Cutting a 14-site piece of the square lattice into fragments: lower bounds in the Hubbard model

The sites, with one orbital each, lie on a square grid:

 1   2   3   4   5   6   7   8
 9  10  11  12          13  14

The 17 nearest-neighbour bonds are 1–2–…–8, 9–10–11–12, 13–14, 1–9, 2–10, 3–11, 4–12, 7–13 and 8–14. The Hamiltonian is H = −t Σ hᵢⱼ + U Σ nᵢ↑nᵢ↓, where hᵢⱼ = Σσ (c†ᵢσ cⱼσ + h.c.) hops along a bond. Here t = 1 and U = 12, so energies are in units of t.

We bound E₀, the lowest energy of this finite lattice model with 13 electrons, using interacting pieces of at most six sites.

Bounds are rounded outwards (lower ones down, upper ones up, after a tiny safety margin that can shift even round values). Gaps and percentages come from the printed numbers.

From above, the best determinant found, with Sᶻ = 3/2, gives −4.138 and a matrix-product state of bond dimension 200 gives E₀ ≤ −5.392, with a hopping energy of −8.25. For a lower bound, put xᵢ = nᵢ − 1 and qᵢ = xᵢ²/2. Since Σxᵢ = −1, the on-site terms equal 12Σqᵢ − 6, and any multiple μ(Σxᵢ + 1) can be subtracted. If H is cut into pieces, E₀ is at least the sum of their lowest eigenvalues, each taken over all electron numbers N and spins S (Anderson's bound).

Start with the bonds. Each term is shared equally among those of the 17 pieces that contain it. Here μ = −5.4, which leaves a constant of −0.6. Like pieces share a row.

piece | how many | N, S | energy ≥
−h₁₂ + 6q₁ + 4q₂ + 2.7x₁ + 1.8x₂ | 8 | 1, 1/2 | −0.752
−h₁₉ + 6(q₁ + q₉) + 2.7(x₁ + x₉) | 4 | 1, 1/2 | −0.701
−h₂₃ + 4(q₂ + q₃) + 1.8(x₂ + x₃) | 5 | 2, 0 | −0.829

So E₀ ≥ −0.6 − 8×0.752 − 4×0.701 − 5×0.829 = −13.565. The pieces' ground states disagree: ⟨q₂⟩ is 0.073 in {2, 3} but 0.262 in {1, 2} (the symmetry-averaged trial state has 0.048). Moving a little of a term to the piece where it contributes the higher energy raises the sum.

The next table tunes the shares, then adds a free-electron piece that spans the whole graph (its minimum is −Σ|one-electron levels|), and then lets overlapping pieces trade terms Sᵢ·Sⱼ, xᵢxⱼ and longer hops that cancel in the sum. Each entry has its own tuned μ. A piece that lies inside a larger one is dropped. A linking piece is a bond that those rings miss, with its neighbours if that makes at most six.

pieces | how many | sites in each | equal | tuned | free piece | trades | gap/hopping energy | seconds
bonds | 17 | 2 | −13.09 | −13.03 | −12.21 | −12.21 | 83% | 1.7
stars (a site and its neighbours) | 14 | 3–4 | −8.44 | −7.50 | −7.50 | −7.43 | 25% | 4.3
connected triples | 26 | 3 | −9.32 | −8.72 | −8.72 | −8.66 | 40% | 7.3
squares with linking pieces | 7 | 4–5 | −7.49 | −6.87 | −6.87 | −6.79 | 17% | 4.9
connected sets of four | 34 | 4 | −8.61 | −6.76 | −6.76 | −6.54 | 14% | 43
fused squares (joined in pairs where they share a bond) with linking pieces | 6 | 4–6 | −6.79 | −6.08 | −6.08 | −6.01 | 7.5% | 12
bonds with all their neighbours | 9 | 4–6 | −7.03 | −5.94 | −5.94 | −5.92 | 6.4% | 42

For the bonds with all their neighbours, the three steps remove 67%, 0% and 1% of the equal shares' gap. The connected sets of four end above the squares with linking pieces, although the latter have up to five sites.

Here is a whole certificate on the bonds with all their neighbours, with the shares from the column “tuned” rounded. Here μ = −4.35, which leaves a constant of −1.65. Two pieces are left with no terms. A piece's slack is its mean in the trial state less its bound.

piece | copies | N, S | energy ≥ | slack
−(h₁₂ + h₁₉ + h₉,₁₀) − 0.55h₂₃ − 0.85h₂,₁₀ − 0.2h₃,₁₁ − 0.6h₁₀,₁₁ + 12(q₁ + q₉) + 9.5q₂ + 3.25q₃ + 9.6q₁₀ + 3.4q₁₁ + 4.35(x₁ + x₉) + 3.55(x₂ + x₁₀) + 1.2(x₃ + x₁₁) | 1 | 5, 1/2 | −1.245 | 0.125
−0.2h₂₃ − 0.55h₃₄ − 0.3h₃,₁₁ − 0.35(h₄₅ + h₁₁,₁₂) − 0.5h₄,₁₂ + 0.95q₂ + 4.2q₃ + 5.3q₄ + 2q₅ + 2.3q₁₁ + 4.65q₁₂ + 0.3x₂ + 1.45x₃ + 1.8x₄ + 0.7x₅ + 0.9x₁₁ + 1.7x₁₂ | 1 | 5, 1/2 | −0.613 | 0.123
−0.25h₂₃ − 0.15h₂,₁₀ − 0.35h₃₄ − 0.5h₃,₁₁ − 0.45h₄,₁₂ − 0.4h₁₀,₁₁ − 0.65h₁₁,₁₂ + 1.55q₂ + 4q₃ + 3q₄ + 2.4q₁₀ + 6.3q₁₁ + 7.15q₁₂ + 0.5x₂ + 1.5x₃ + 1.1x₄ + 0.8x₁₀ + 2.25x₁₁ + 2.6x₁₂ | 1 | 6, 0 | −0.695 | 0.123
−0.1h₃₄ − 0.25h₄₅ − 0.05h₄,₁₂ − 0.2h₅₆ + 0.55q₃ + 1.65q₄ + 2.55q₅ + 1.3q₆ + 0.2q₁₂ + 0.2x₃ + 0.6x₄ + 0.9x₅ + 0.5x₆ + 0.05x₁₂ | 1 | 4, 0 | −0.198 | 0.046
−0.4h₄₅ − 0.8h₅₆ − 0.35h₆₇ + 2.05q₄ + 7.45q₅ + 6.85q₆ + 1.55q₇ + 0.85x₄ + 2.75x₅ + 2.35x₆ + 0.55x₇ | 1 | 3, 1/2 | −0.493 | 0.110
0.05q₆ | 1 | 1, 1/2 | −0.001 | 0.004
−0.65h₆₇ − (h₇₈ + h₇,₁₃ + h₈,₁₄ + h₁₃,₁₄) + 3.8q₆ + 10.45q₇ + 12(q₈ + q₁₃ + q₁₄) + 1.5x₆ + 3.8x₇ + 4.35(x₈ + x₁₃ + x₁₄) | 1 | 5, 1/2 | −1.080 | 0.051

So E₀ ≥ −1.65 − 1.245 − 0.613 − 0.695 − 0.198 − 0.493 − 0.001 − 1.080 = −5.975. The slacks add up to 0.582, which is this certificate's gap up to rounding, and 21% of that lies in the piece on {1, 2, 3, 9, 10, 11}. The best entry in the table of all the cuts gives −5.92 ≤ E₀ ≤ −5.392.